Which solvable potential comes closest to a Navarro–Frenk–White halo?

In the continuum in three dimensions, H = −½∇² + V(r) (ħ = 1, unit mass), with V(r) = −200 ln(1 + r)/r. With n radial nodes, bound the levels (n = 0, ℓ = 0), (n = 1, ℓ = 0), (n = 0, ℓ = 2) and (n = 2, ℓ = 0) by pointwise comparison with solvable potentials. Errors, in brackets, are relative to the binding energy.

Bounds are rounded outwards (lower ones down, upper ones up). Errors and the gap come from the printed numbers.

Let U be V plus the centrifugal term. If U − W ≥ c everywhere, min–max puts each level above c plus W's level, and U − W ≤ c puts it below. Each c is proved in interval arithmetic, for rounded parameters. Only some of the forms tried are listed. On each side the last is the best, leaving aside any that barely improves on a simpler one. Errors are measured from the middle of the node count's interval.

For n = 0, ℓ = 0, U = −200 ln(1 + r)/r, and a validated node count gives −165.056 < E < −165.055.
- The Coulomb form, W = ½[s(s − 1)/r² − b/r], has the level ½[−b²/(2n + 2s)²]. With s = 1 and b = 8.42: W = −4.21/r and U − W ≥ −161.73, tightest at r ≈ 0.24. Adding ½[−(8.42/2)²] ≈ −8.86 gives E ≥ −170.6 (3.4%).
- The Pöschl–Teller form, W = ½[α²s(s − 1)/sinh²(αr) − α²b(b + 1) sech²(αr)], has the level ½[−α²(b − s − 2n)²] if b > s + 2n. With α = 2.4, s = 0.93 and b = 3.22: W = −0.187488/sinh²(2.4r) − 39.134592 sech²(2.4r) and U − W ≥ −150.63, tightest at r ≈ 0.12 and 0.40. Adding ½[−(2.4·2.29)²] ≈ −15.103 gives E ≥ −165.74 (0.41%).
- From below, the search found no gain from moving s away from 1 in the Coulomb form.
- The oscillator form, W = ½[s(s − 1)/r² + b²r²], has the level ½[b(4n + 2s + 1)]. With s = 1 and b = 14.6: W = 106.58r² and U − W ≤ −184.43, tightest at r ≈ 0.32. Adding ½[14.6·3] ≈ 21.90 gives E ≤ −162.5 (1.5%).
- Pöschl–Teller, with α = 0.8, s = 1 and b = 23.6: W = −185.7792 sech²(0.8r) and U − W ≤ 0.6, tightest at r ≈ 0.32. Adding ½[−(0.8·22.6)²] ≈ −163.44 gives E ≤ −162.8 (1.4%).
- The trigonometric Rosen–Morse form, W = ½[s(s − 1)α²/sin²(αr) − bα cot(αr)], has the level ½[−b²/(2n + 2s)² + α²(n + s)²] inside a wall at π/α. With α = 3.6, s = 1.36 and b = 9.68: W = 3.172608/sin²(3.6r) − 17.424 cot(3.6r) and U − W ≤ −169.13, tightest at r ≈ 0.13 and 0.43. Adding ½[4.896² − (9.68/2.72)²] ≈ 5.65 gives E ≤ −163.4 (1.0%).
- From above, the search found no gain from moving s away from 1 in the oscillator form.
The gap is 1.4%. This is how far the two best curves lie from U:
r | 0.077 | 0.16 | 0.29 | 0.45 | 0.64
probability inside r | 2% | 14% | 50% | 85% | 98%
Pöschl–Teller, below | 1.21 | 0.20 | 0.31 | 0.11 | 2.70
trigonometric Rosen–Morse, above | 4.67 | 0.26 | 0.60 | 0.05 | 6.90

For n = 1, ℓ = 0, U = −200 ln(1 + r)/r, and a validated node count gives −144.39 < E < −144.38.
- Coulomb, with s = 1 and b = 20: W = −10/r and U − W ≥ −143.3, tightest at r ≈ 0.40. Adding ½[−(20/4)²] ≈ −12.5 gives E ≥ −156 (8.0%).
- Pöschl–Teller, with α = 1.7, s = 0.94 and b = 5.68: W = −0.081498/sinh²(1.7r) − 54.826768 sech²(1.7r) and U − W ≥ −134.57, tightest at r ≈ 0.099 and 0.70. Adding ½[−(1.7·2.74)²] ≈ −10.85 gives E ≥ −145.5 (0.77%).
- Oscillator, with s = 1 and b = 9.14: W = 41.7698r² and U − W ≤ −171.67, tightest at r ≈ 0.62. Adding ½[9.14·7] ≈ 31.99 gives E ≤ −139.6 (3.3%).
- Pöschl–Teller, with α = 0.54, s = 1 and b = 34.1: W = −174.509478 sech²(0.54r) and U − W ≤ 0.74, tightest at r ≈ 0.60. Adding ½[−(0.54·31.1)²] ≈ −141.02 gives E ≤ −140.2 (2.9%).
- Trigonometric Rosen–Morse, with α = 2.2, s = 1.66 and b = 18.1: W = 2.651352/sin²(2.2r) − 19.91 cot(2.2r) and U − W ≤ −153.43, tightest at r ≈ 0.14 and 0.77. Adding ½[5.852² − (18.1/5.32)²] ≈ 11.34 gives E ≤ −142.0 (1.7%).

For n = 0, ℓ = 2, U = −200 ln(1 + r)/r + 3/r², and a validated node count gives −141.609 < E < −141.608.
- Coulomb, with s = 3 and b = 32.8: W = 3/r² − 16.4/r and U − W ≥ −129.56, tightest at r ≈ 0.54. Adding ½[−(32.8/6)²] ≈ −14.942 gives E ≥ −144.6 (2.1%).
- Pöschl–Teller, with α = 1.2, s = 2.75 and b = 7.99: W = 3.465/sinh²(1.2r) − 51.717672 sech²(1.2r) and U − W ≥ −122.004, tightest at r ≈ 0.39 and 0.74. Adding ½[−(1.2·5.24)²] ≈ −19.769 gives E ≥ −141.78 (0.12%).
- Oscillator, with s = 3 and b = 9.12: W = 3/r² + 41.5872r² and U − W ≤ −171.6, tightest at r ≈ 0.62. Adding ½[9.12·7] ≈ 31.92 gives E ≤ −139.6 (1.4%).
- Pöschl–Teller, with α = 0.53, s = 3 and b = 34.6: W = 0.8427/sinh²(0.53r) − 173.000692 sech²(0.53r) and U − W ≤ 0.25, tightest at r ≈ 0.62. Adding ½[−(0.53·31.6)²] ≈ −140.248 gives E ≤ −139.9 (1.2%).
- Trigonometric Rosen–Morse, with α = 1.5, s = 3.82 and b = 38.9: W = 12.11895/sin²(1.5r) − 29.175 cot(1.5r) and U − W ≤ −144.841, tightest at r ≈ 0.38 and 0.75. Adding ½[5.73² − (38.9/7.64)²] ≈ 3.454 gives E ≤ −141.38 (0.16%).

For n = 2, ℓ = 0, U = −200 ln(1 + r)/r, and a validated node count gives −130.12 < E < −130.11.
- Coulomb, with s = 1 and b = 32.7: W = −16.35/r and U − W ≥ −129.7, tightest at r ≈ 0.54. Adding ½[−(32.7/6)²] ≈ −14.9 gives E ≥ −145 (11%).
- Pöschl–Teller, with α = 1.3, s = 0.9 and b = 8.33: W = −0.07605/sinh²(1.3r) − 65.6724705 sech²(1.3r) and U − W ≥ −121.72, tightest at r ≈ 0.11 and 0.99. Adding ½[−(1.3·3.43)²] ≈ −9.94 gives E ≥ −131.7 (1.2%).
- Oscillator, with s = 1 and b = 6.79: W = 23.05205r² and U − W ≤ −161.3, tightest at r ≈ 0.90. Adding ½[6.79·11] ≈ 37.35 gives E ≤ −123.9 (4.8%).
- Pöschl–Teller, with α = 0.42, s = 1 and b = 42.7: W = −164.580318 sech²(0.42r) and U − W ≤ 0.53, tightest at r ≈ 0.87. Adding ½[−(0.42·37.7)²] ≈ −125.36 gives E ≤ −124.8 (4.1%).
- Trigonometric Rosen–Morse, with α = 1.6, s = 1.96 and b = 26.7: W = 2.408448/sin²(1.6r) − 21.36 cot(1.6r) and U − W ≤ −141.46, tightest at r ≈ 0.16 and 1.1. Adding ½[6.336² − (26.7/7.92)²] ≈ 14.39 gives E ≤ −127.0 (2.4%).

By these comparisons, the step from (n = 1, ℓ = 0) up to (n = 0, ℓ = 2) is between 0.2 and 4.2, which proves their order.